Ground-state bootstrap of a soft mode with two components

On the whole of ℝ², with ħ = 1, H = ½(p_x² + p_y²) + V and
  V = −0.5(x² + y²) + (x² + y²)² − 0.5x²y² + 0.5(x² + y²)³ + (x + y).
Bound the ground energy E₀ on both sides.

Bounds, including derived ones, are rounded outwards (lower ones down, upper ones up). Widths and growth factors come from the printed numbers, and keep two significant digits.

Expanded, V = 0.5x⁶ + 1.5x⁴y² + 1.5x²y⁴ + 0.5y⁶ + x⁴ + 1.5x²y² + y⁴ − 0.5x² − 0.5y² + x + y. The ground state is invariant under (x, y) → (y, x). The partial derivatives of V are
  V_x = 3x⁵ + 6x³y² + 3xy⁴ + 4x³ + 3xy² − x + 1
  V_y = 3x⁴y + 6x²y³ + 3y⁵ + 3x²y + 4y³ − y + 1
Stationarity, ⟨[H, O]⟩ = 0, gives
  O = xp_x: ⟨p_x²⟩ = 3⟨x⁶⟩ + 6⟨x⁴y²⟩ + 3⟨x²y⁴⟩ + 4⟨x⁴⟩ + 3⟨x²y²⟩ − ⟨x²⟩ + ⟨x⟩
  O = p_x: 3⟨x⁵⟩ + 6⟨x³y²⟩ + 3⟨xy⁴⟩ + 4⟨x³⟩ + 3⟨xy²⟩ − ⟨x⟩ + 1 = 0
So E₀ = ⟨ε⟩, with ε = 2x⁶ + 6x⁴y² + 6x²y⁴ + 2y⁶ + 3x⁴ + 4.5x²y² + 3y⁴ − x² − y² + 1.5x + 1.5y.

Every state has ⟨O†O⟩ ≥ 0, and the ground state also has ⟨O†[H, O]⟩ ≥ 0, as O cannot lower its energy. For O = ∂_x + W, with a polynomial W, these are ⟨P⟩ ≥ 0 and ⟨N⟩ ≥ 0, where
  P = xV_x + W² − W_x, N = ½V_xx − 2WV_x + 0.5|∇W|², and likewise in the other variables.

From below:
  O = ∂_x + 0.492 + 1.48x + 0.027y − 0.162x² − 0.106xy − 0.038y² + 0.828x³ − 0.017x²y + 0.729xy² − 0.021y³: P₁ = 3.685584x⁶ − 0.028152x⁵y + 7.207513x⁴y² − 0.059562x³y³ + 3.532155x²y⁴ − 0.030618xy⁵ + 0.000441y⁶ − 0.268272x⁵ − 0.170028x⁴y − 0.29552x³y² − 0.146452x²y³ − 0.050952xy⁴ + 0.001596y⁵ + 6.477124x⁴ + 0.028736x³y + 5.18047x²y² − 0.014738xy³ + 0.00031y⁴ + 0.335232x³ − 0.339236x²y + 0.599132xy² − 0.022716y³ − 1.453008x² + 0.009616xy − 0.765663y² + 2.78032x + 0.132568y − 1.237936
  O = ∂_y + 0.492 + 0.027x + 1.48y − 0.038x² − 0.106xy − 0.162y² − 0.021x³ + 0.729x²y − 0.017xy² + 0.828y³: P₂ = 0.000441x⁶ − 0.030618x⁵y + 3.532155x⁴y² − 0.059562x³y³ + 7.207513x²y⁴ − 0.028152xy⁵ + 3.685584y⁶ + 0.001596x⁵ − 0.050952x⁴y − 0.146452x³y² − 0.29552x²y³ − 0.170028xy⁴ − 0.268272y⁵ + 0.00031x⁴ − 0.014738x³y + 5.18047x²y² + 0.028736xy³ + 6.477124y⁴ − 0.022716x³ + 0.599132x²y − 0.339236xy² + 0.335232y³ − 0.765663x² + 0.009616xy − 1.453008y² + 0.132568x + 2.78032y − 1.237936
  ε − 0.5P₁ − 0.5P₂ = 0.1569875x⁶ + 0.029385x⁵y + 0.630166x⁴y² + 0.059562x³y³ + 0.630166x²y⁴ + 0.029385xy⁵ + 0.1569875y⁶ + 0.133338x⁵ + 0.11049x⁴y + 0.220986x³y² + 0.220986x²y³ + 0.11049xy⁴ + 0.133338y⁵ − 0.238717x⁴ − 0.006999x³y − 0.68047x²y² − 0.006999xy³ − 0.238717y⁴ − 0.156258x³ − 0.129948x²y − 0.129948xy² − 0.156258y³ + 0.1093355x² − 0.009616xy + 0.1093355y² + 0.043556x + 0.043556y + 1.237936
This is 1.23 plus a sum of squares, whose exact Gram matrix has size 9.
Hence E₀ ≥ 1.23.

From above:
  O = ∂_x + 3.3x − 0.2xy + 0.2y² − 0.1x²y + 0.1y³: N₃ = 0.6x⁷y + 0.6x⁵y³ − 0.6x³y⁵ − 0.6xy⁷ + 1.2x⁶y − 1.2x⁵y² + 2.4x⁴y³ − 2.4x³y⁴ + 1.2x²y⁵ − 1.2xy⁶ − 19.8x⁶ + 0.8x⁵y − 39.6x⁴y² − 0.2x³y³ − 19.8x²y⁴ − 0.6xy⁵ + 1.6x⁴y − 1.6x³y² + 1.2x²y³ − 1.2xy⁴ − 18.895x⁴ − 0.2x³y − 10.81x²y² + 0.2xy³ + 1.545y⁴ + 0.02x³ − 0.24x²y + 0.38xy² − 0.08y³ + 12.62x² − 0.34xy + 1.2y² − 6.6x − 0.66y + 4.945
  O = ∂_y + 3.3y + 0.2x² − 0.2xy + 0.1x³ − 0.1xy²: N₄ = −0.6x⁷y − 0.6x⁵y³ + 0.6x³y⁵ + 0.6xy⁷ − 1.2x⁶y + 1.2x⁵y² − 2.4x⁴y³ + 2.4x³y⁴ − 1.2x²y⁵ + 1.2xy⁶ − 0.6x⁵y − 19.8x⁴y² − 0.2x³y³ − 39.6x²y⁴ + 0.8xy⁵ − 19.8y⁶ − 1.2x⁴y + 1.2x³y² − 1.6x²y³ + 1.6xy⁴ + 1.545x⁴ + 0.2x³y − 10.81x²y² − 0.2xy³ − 18.895y⁴ − 0.08x³ + 0.38x²y − 0.24xy² + 0.02y³ + 1.2x² − 0.34xy + 12.62y² − 0.66x − 6.6y + 4.945
  −ε − 0.16N₃ − 0.16N₄ + 0.11V_x + 0.11V_y = 1.168x⁶ − 0.032x⁵y + 3.504x⁴y² + 0.064x³y³ + 3.504x²y⁴ − 0.032xy⁵ + 1.168y⁶ + 0.33x⁵ + 0.266x⁴y + 0.724x³y² + 0.724x²y³ + 0.266xy⁴ + 0.33y⁵ − 0.224x⁴ − 1.0408x²y² − 0.224y⁴ + 0.4496x³ + 0.3076x²y + 0.3076xy² + 0.4496y³ − 1.2112x² + 0.1088xy − 1.2112y² − 0.4484x − 0.4484y − 1.3624
This is −2.12 plus a sum of squares, whose exact Gram matrix has size 9.
Hence E₀ ≤ 2.12.

Give weight 1 to x and y and weight 3 to each momentum. Both conditions, for all O up to a total weight, and stationarity, for products of two such O, form a semidefinite program in the moments. Its least and greatest ⟨H⟩ bound E₀, and its duals are checked exactly. The width between the bounds is relative to the zero-point energy, E₀ − min V ≈ 2.23.

constraints | free moments | lower | upper | width | seconds
⟨V⟩ with position moments only | 15 | −0.9761 | none | — | 0.02
weight 3, without ⟨O†[H, O]⟩ ≥ 0 | 14 | 1.235 | none | — | 0.03
weight 3 (12 operators) | 19 | 1.235 | 1.70 | 0.21 | 0.06
weight 4 (21 operators) | 34 | 1.2487 | 1.2594 | 0.0048 | 0.1
weight 5 (33 operators) | 52 | 1.25658 | 1.25688 | 1.3×10⁻⁴ | 0.3
weight 6 (51 operators) | 70 | 1.2567265 | 1.2567324 | 2.6×10⁻⁶ | 1
weight 7 (75 operators) | 97 | 1.25673055 | 1.25673056 | 4.5×10⁻⁹ | 3

Trial states give E₀ ≤ 1.278 (Hartree product) and E₀ ≤ 1.25673056 (44 oscillator states a variable). The bootstrap's upper bound passes the first at weight 4.

With constraints left out at weight 4, each bound's distance from the opposite end of the best interval, [1.25673055, 1.25673056], grows by the factor in brackets:

restriction | lower | upper
momenta appear in no product | 1.238 (×2.3) | 1.66 (×150)
no O above weight 3 mixes variables | 1.236 (×2.6) | 1.50 (×91)
⟨O†O⟩ only without momenta | 0.04 (×150) | 1.75 (×180)
⟨O†[H, O]⟩ ≥ 0 only to weight 3, stationarity kept | 1.246 (×1.3) | 1.2601 (×1.3)
⟨O†O⟩ only to weight 3 | 1.235 (×2.7) | 1.56 (×110)

The same constraints bound other means. The further columns are uncertified.

mean of | certified at weight 4 | a loose optimum at weight 3, without ⟨O†[H, O]⟩ ≥ 0 | Hartree product state
x | [−0.2052, −0.2012] | −0.20 | −0.20
x² | [0.2555, 0.2586] | 0.26 | 0.25
xy | [0.0329, 0.0364] | 0.035 | 0.038
x⁴ | [0.1684, 0.1761] | 0.18 | 0.16
p_x² | [1.207, 1.222] | 1.20 | 1.22

O = x − y + 0.12x² − 0.12y² − 0.05x³ + 0.09x²y − 0.09xy² + 0.05y³ has zero mean, ⟨O[H, O]⟩ ≤ 0.8218 and ⟨O²⟩ ≥ 0.3642, so E₁ − E₀ ≤ 2.257 (diagonalization gives 2.203). The variance of x is at least 0.213, so the dipole sum rule makes its polarizability at least 4 × 0.213² ≥ 0.181. The harmonic approximation min V + ½Σω, with min V ≈ −0.9761 and ω ≈ 1.565, 3.090, gives 1.3514, which is provably too high.